Six pairs in 12 random-matrix levels, with repulsive pairing

A grain has 12 twofold levels at ε₁, …, ε₁₂ = 0, 1.7, 2.7, 2.8, 3.9, 4.7, 5.6, 6.3, 8.1, 8.4, 10, 11. With b_i† creating a pair in level i and n_i = b_i†b_i = 0 or 1, H = Σ 2ε_i n_i − Σ G_ij b_i†b_j, where G_ij = −0.5 for all i and j. Bound the lowest energy E of 12 electrons that are all paired (924 states).

After allowing for any numerical error, bounds are rounded outwards (lower ones down, upper ones up). Gaps come from the printed numbers.

The best single filling of six levels gives E ≤ 31.6 + 3 = 34.6. Second-order perturbation theory lowers that by 0.5²/1.8 + 0.5²/3.2 + 0.5²/3.4 + 0.5²/4.8 + … (36 terms) ≈ 1.088, to 33.512, which the bounds below show to be under E. ⟨H⟩ is linear in the positive matrix P_ij = ⟨b_i†b_j⟩ of trace 6, and a single pair's energies are ≥ 0.29, 3.66, 5.48, 6.16, …, so E ≥ 6·0.29 = 1.74. Yang's cap of 6·7/12 = 7/2 on P's eigenvalues gives E ≥ (7/2)·0.29 + (5/2)·3.66 ≥ 10.16.

Projected BCS gives E ≤ 33.9628 and diagonalization gives E ≤ 33.9352, a gain of 0.6648 on the single filling, and gaps are shares of that. Minimizing ⟨H⟩ under more and more conditions that every state obeys (⪰ 0 marks a Gram matrix) gives lower bounds:
(1) P ⪰ 0, ⟨n_i⟩ ≤ 1 and Σ⟨n_i⟩ = 6 (78 moments, 30 ms): E ≥ 31.5999, gap 351%. This optimum has |P(1,6)| = 0.32, above √((1 − ⟨n₁⟩)(1 − ⟨n₆⟩)) = √((1 − 1.00)(1 − 1.00)), which (2) forbids.
(2) Holes, ⟨b_i b_j†⟩ ⪰ 0 (78 moments, 30 ms): E ≥ 33.9289, gap 0.95%.
(3) Positive density matrices for all 66 sets of two levels (144 moments, 0.2 s): E ≥ 33.9289, no gain to these digits.
(4) ⟨n_i n_j⟩ ⪰ 0 and Σ_j ⟨n_i n_j⟩ = 6⟨n_i⟩ (144 moments, 0.2 s): E ≥ 33.9289, no gain to these digits.
(5) The 24 matrices ⟨m b_i†b_j + (1 − m) b_j b_i†⟩ ⪰ 0, with m = n_k or 1 − n_k and i, j ≠ k (144 moments, 0.3 s): E ≥ 33.9289, no gain to these digits.
(6) Both halves of (5) separately, with Σ_(k≠i,j) ⟨n_k b_i†b_j⟩ = 5 P_ij for i ≠ j (804 moments, 0.9 s): E ≥ 33.9314, gap 0.57%.
At (5), dropping (2) gives 33.8932, (3) gives 33.9289 and (4) gives 33.9289.

Some of the moments at some of these optima (uncertified), beside the trial states':
optimum | (1) | (2) | (4) | (6) | projected BCS | diagonalization
⟨n₁⟩ | 1.00 | 1.00 | 1.00 | 1.00 | 1.00 | 1.00
⟨n₃⟩ | 1.00 | 0.99 | 0.99 | 0.99 | 0.99 | 0.99
⟨n₄⟩ | 1.00 | 0.99 | 0.99 | 0.99 | 0.99 | 0.99
⟨n₅⟩ | 1.00 | 0.99 | 0.99 | 0.99 | 0.99 | 0.99
⟨n₆⟩ | 1.00 | 0.97 | 0.97 | 0.97 | 0.98 | 0.97
⟨n₇⟩ | 0.00 | 0.03 | 0.03 | 0.03 | 0.02 | 0.03
⟨n₈⟩ | 0.00 | 0.02 | 0.02 | 0.02 | 0.01 | 0.02
⟨n₉⟩ | 0.00 | 0.01 | 0.01 | 0.01 | 0.01 | 0.01
⟨n₁₀⟩ | 0.00 | 0.01 | 0.01 | 0.01 | 0.01 | 0.01
⟨n₁₂⟩ | 0.00 | 0.003 | 0.003 | 0.003 | 0.003 | 0.003
P(6,1) | −0.32 | 0.01 | 0.01 | 0.01 | 0.01 | 0.01
P(6,5) | −0.32 | 0.02 | 0.02 | 0.02 | 0.02 | 0.02
P(6,7) | 0.00 | −0.15 | −0.15 | −0.14 | −0.09 | −0.14
P(6,8) | 0.00 | −0.09 | −0.09 | −0.09 | −0.07 | −0.08
P(6,12) | 0.00 | −0.02 | −0.02 | −0.02 | −0.03 | −0.02
P's top eigenvalue | 1.39 | 1.10 | 1.10 | 1.10 | 1.09 | 1.10

So E is 33.9314 to 33.9352, with the lower bound from step (6), whose own certificate isn't printed. Other sectors are bounded by separate runs of step (6) and of the trial states. With levels 6 and 7 blocked by single electrons (energy 4.7 + 5.6) and five pairs in the rest, the total is 34.5975 to 34.5990. Breaking that pair changes the energy by 0.6623 to 0.6676, against 0.9 without interaction. With levels 5 and 7 blocked by single electrons (energy 3.9 + 5.6) and five pairs in the rest, the total is 35.3761 to 35.3778. Breaking that pair changes the energy by 1.4409 to 1.4464, against 1.7 without interaction.